Effective mass along ∇y from the ground state's density, in an orthorhombic lattice with space group P222₁

In the infinite continuum, H = −∇² + (∇²√ρ)/√ρ has ground state √ρ, where

ρ = 1 − 0.08 C₁ − 0.4 C₂ − 0.4 C₃ + 0.25 C₄
C₁ = cos x
C₂ = cos x cos y
C₃ = sin x cos z
C₄ = sin y sin z

The coordinates are the phases of the reciprocal basis vectors, in which ∇² = ∂x² + 1.5∂y² + 2∂z². For small k along ∇y the lowest band is φ|k|². Bound φ = m/m*, which is also a mean-field condensate's superfluid fraction at this density.

Bounds are rounded outwards (lower ones down, upper ones up). Percentages come from the printed numbers.

For periodic u, the state √ρ exp(iκ(y + u)) has energy κ²J, where J = ⟨ρ|∇(y + u)|²⟩ is a mean over the cell. The best u is exact to order κ², so φ = min J/1.5. Subdividing the cell proves 0.37 ≤ ρ ≤ 1.63, so φ ≥ 0.37. By Cauchy–Schwarz, any conserved current also gives a lower bound. A uniform one gives φ ≥ 1/⟨1/ρ⟩ ≥ 0.89, and straight streamlines (Leggett) the mean of each line's harmonic mean, φ ≥ 0.93. At fixed y, ρ averages to 1, so no u(y) improves on φ ≤ 1.

Any u has a residual r = ∇·ρ∇(y + u), and correcting it would lower J by exactly ⟨r (−∇·ρ∇)⁻¹ r⟩. Replacing ρ there by its extremes puts the minimum between J − R/0.37 and J − R/1.63, where R = ⟨r (−∇²)⁻¹ r⟩. These twelve waves are needed, with −∇²f = tf:

wave | t | mean square
f₁ = cos x sin y | 2.5 | 1/4
f₂ = cos y sin z | 3.5 | 1/4
f₃ = sin y | 1.5 | 1/2
f₄ = cos x sin z | 3 | 1/4
f₅ = cos x cos y sin z | 4.5 | 1/8
f₆ = cos 2x sin y | 5.5 | 1/4
f₇ = sin 2y | 6 | 1/2
f₈ = sin 2x sin y cos z | 7.5 | 1/8
f₉ = cos x cos 2y sin z | 9 | 1/8
f₁₀ = cos 2x sin 2y | 10 | 1/4
f₁₁ = sin x cos y sin 2z | 10.5 | 1/8
f₁₂ = sin 2y cos 2z | 14 | 1/4

∇y·∇C₁ = 0, ∇y·∇C₂ = −1.5 f₁, ∇y·∇C₃ = 0 and ∇y·∇C₄ = 1.5 f₂. So u = 0 has r = 0.6 f₁ + 0.375 f₂ and R = 0.6²×(1/4)/2.5 + 0.375²×(1/4)/3.5 ≈ 0.04604, giving 0.917 ≤ φ ≤ 0.982, which gains nothing from below. Next vary u in f₁ and f₂.

−∇·(C₁∇f₁) = (3/4) f₃ + (7/4) f₆
−∇·(C₂∇f₁) = (3/4) f₇ + (5/4) f₁₀
−∇·(C₃∇f₁) = (7/4) f₈
−∇·(C₄∇f₁) = (1/2) f₄ − 2 f₉
−∇·(C₁∇f₂) = (7/2) f₅
−∇·(C₂∇f₂) = f₄ + (5/2) f₉
−∇·(C₃∇f₂) = (11/4) f₁₁
−∇·(C₄∇f₂) = (3/4) f₇ − (7/4) f₁₂

With coefficients c₁ and c₂, J = 1.5 − 0.3 c₁ − 0.1875 c₂ + 0.625 c₁² + 0.875 c₂². Near its minimum, u = 0.24 f₁ + 0.11 f₂ has J ≈ 1.45396 and
r = −0.01 f₂ + 0.0144 f₃ + 0.014 f₄ + 0.0308 f₅ + 0.0336 f₆ + 0.051375 f₇ + 0.168 f₈ + 0.23 f₉ + 0.12 f₁₀ + 0.121 f₁₁ + 0.048125 f₁₂.
Then R ≈ 0.00217 (its largest parts being 34% from f₉, 22% from f₈ and 17% from f₁₀), so 0.9653 ≤ φ ≤ 0.9685. The best u has the symmetry of ∇y·∇ρ, and all such waves up to a cutoff give:

symmetrized waves in u | J/1.5 ≤ | φ ≥ | φ ≤ | width/(1 − φ) | time
5 with t ≤ 3.5 | 0.9693 | 0.9655 | 0.9685 | 9.3% | 1 ms
11 with t ≤ 7 | 0.9691 | 0.9657 | 0.9684 | 8.4% | 0.9 ms
26 with t ≤ 12 | 0.96783 | 0.96750 | 0.96775 | 0.77% | 5 ms
58 with t ≤ 20.5 | 0.967708 | 0.967659 | 0.967697 | 0.12% | 2 ms
130 with t ≤ 35.5 | 0.9676876 | 0.9676847 | 0.9676870 | 0.0071% | 7 ms
289 with t ≤ 60 | 0.96768635 | 0.96768624 | 0.96768633 | 0.00028% | 15 ms

So 1.03339271 ≤ m*/m ≤ 1.03339281. Second order in ρ − 1 gives 1 − 0.04604/1.5, which is provably too high, by about 5.0% of 1 − φ. Along ∇x, φ lies in [0.9656, 0.9657], so that direction is heavier. Along ∇z, φ lies in [0.9625, 0.9626], so that direction is heavier.

Changing the modulation gives:

ρ | second order | certified φ
1 − 0.04 C₁ − 0.2 C₂ − 0.2 C₃ + 0.125 C₄ | 0.9923 | [0.9922, 0.9923]
1 − 0.4 C₂ − 0.4 C₃ + 0.25 C₄ | 0.9693 | [0.9678, 0.9679]
1 − 0.08 C₁ − 0.4 C₃ + 0.25 C₄ | 0.9933 | [0.9931, 0.9932]
1 − 0.08 C₁ − 0.4 C₂ + 0.25 C₄ | 0.9693 | [0.9682, 0.9683]
1 − 0.08 C₁ − 0.4 C₂ − 0.4 C₃ | 0.9760 | [0.9749, 0.9750]